A massless particle in the Pöschl–Teller well in one dimension: local-energy bounds for a nonlocal operator

In the continuum in one dimension (ħ = c = 1), H = |p| + V(r), where |p| = √(−∇²), r = |x| and V = −12 sech²(r). Bound the lowest level E for even parity and odd parity. Gaps are relative to the binding energy.

Bounds are rounded outwards (lower ones down, upper ones up). Gaps come from the printed numbers.

Dividing out x turns the odd sector into the radial problem in D = 3 dimensions, and the even one has D = 1. The kernel of |p| is negative off the diagonal, so Barta's inequality survives: E ≥ inf L, with L = V + (|p|ψ)/ψ, for any positive ψ. Take ψ = z^h Q(z), with z = a²/(a² + r²), h = (D + 1)/2 and a polynomial Q. Since z^h is the Poisson kernel, |p| acts on it by a derivative in a, and further derivatives give |p|z^(h+j) = z^h Tⱼ(z)/a, with T₀ = 2hz − 1 and Tⱼ₊₁ = Tⱼ + [Tⱼ/2 − (1 − z)(hTⱼ + zTⱼ′)]/(h + j). For each number of terms, a is chosen anew and linear programs choose Q, which is rounded to integers, and interval arithmetic proves each infimum. The tables show L at a few radii, the Ritz upper bound from the same functions, and the gap between the two bounds.

For even parity, D = 1, and the recursion starts with T₀ = −1 + 2z, T₁ = −1/2 − 2z + 4z², T₂ = −3/8 − 3z/4 − 3z² + 6z³ and T₃ = −5/16 − z/2 − z² − 4z³ + 8z⁴.
- a = 0.5 and Q = 1 give L = V + (−2 + 4z) ≥ −10.09, tightest at r ≈ 0.22. This ψ has ⟨|p|⟩ = 1 and ⟨V⟩ ≈ −10.5387.
- a = 0.6 and Q = 1 + z give L = V + (−15 + 40z²)/(6Q) ≥ −10.02, tightest at r ≈ 0.25.
- a = 0.8 and Q = 1 + 3z + 13z² give L = V + (−295 − 550z − 1080z² + 3120z³)/(32Q) ≥ −9.847, tightest at r ≈ 0.28.
- a = 0.8 and Q = 14 − 51z + 179z² − 53z³ give L = V + (−3125 + 1780z − 55040z² + 102880z³ − 33920z⁴)/(64Q) ≥ −9.7929, tightest at r ≈ 0.20 and 0.82.
- a = 1 and Q = 36 − 51z + 589z² − 851z³ + 1535z⁴ − 398z⁵ give L ≥ −9.7879, tightest at r ≈ 0.14.
terms | L(0.04) | L(0.1) | L(0.2) | L(0.4) | L(1) | lower | upper | gap | lower bound's time
1 | −10.01 | −10.03 | −10.08 | −9.83 | −6.24 | −10.09 | −9.538 | 5.6% | 7 ms
2 | −9.92 | −9.95 | −10.01 | −9.86 | −6.65 | −10.02 | −9.779 | 2.5% | 0.2 s
3 | −9.805 | −9.815 | −9.838 | −9.811 | −8.719 | −9.847 | −9.7872 | 0.61% | 0.2 s
4 | −9.7923 | −9.7923 | −9.7924 | −9.7897 | −9.7466 | −9.7929 | −9.78760 | 0.054% | 0.3 s
6 | −9.78785 | −9.78785 | −9.78785 | −9.78769 | −9.78129 | −9.7879 | −9.787665 | 0.0024% | 0.4 s
With up to eight terms Ritz reaches −9.787665, which leaves a gap of 0.0024% of the binding energy, itself about 9.79.

For odd parity, D = 3, and the recursion starts with T₀ = −1 + 4z, T₁ = −1/4 − 2z + 6z², T₂ = −1/8 − z/2 − 3z² + 8z³ and T₃ = −5/64 − z/4 − 3z²/4 − 4z³ + 10z⁴.
- a = 0.6 and Q = 1 give L = V + (−5 + 20z)/3 ≥ −7.34, tightest at r ≈ 0.35. This ψ has ⟨|p|⟩ = 5/2 and ⟨V⟩ ≈ −9.2635.
- a = 0.5 and Q = 5 − 2z give L = V + (−9 + 48z − 24z²)/Q ≥ −7.27, tightest at r ≈ 0.40.
- a = 0.6 and Q = 1 + 16z − 9z² give L = V + (−155 − 940z + 4920z² − 2880z³)/(24Q) ≥ −7.1, tightest at r ≈ 0.48.
- a = 1 and Q = 3 + 38z − 133z² + 306z³ give L = V + (−633 − 2368z + 12720z² − 73216z³ + 97920z⁴)/(32Q) ≥ −6.9887, tightest at r ≈ 0.37 and 0.87.
- a = 1 and Q = 70 − 57z + 1940z² − 3304z³ + 9251z⁴ − 3151z⁵ give L ≥ −6.98295, tightest at r ≈ 0 and 0.43.
terms | L(0.08) | L(0.2) | L(0.4) | L(1) | L(2) | lower | upper | gap | lower bound's time
1 | −7.04 | −7.20 | −7.32 | −4.94 | −1.96 | −7.34 | −6.763 | 8.3% | 10 ms
2 | −7.01 | −7.09 | −7.27 | −5.12 | −2.13 | −7.27 | −6.904 | 5.2% | 0.2 s
3 | −7.05 | −6.99 | −7.07 | −6.06 | −4.55 | −7.1 | −6.981 | 1.7% | 0.2 s
4 | −6.9750 | −6.9820 | −6.9883 | −6.9714 | −5.000 | −6.9887 | −6.98267 | 0.086% | 0.3 s
6 | −6.98286 | −6.98268 | −6.98292 | −6.98233 | −6.97339 | −6.98295 | −6.982698 | 0.0036% | 0.4 s
With up to eight terms Ritz reaches −6.982698, which leaves a gap of 0.0036% of the binding energy, itself about 6.98.

The step from even parity to odd parity is between 2.80471 and 2.80521.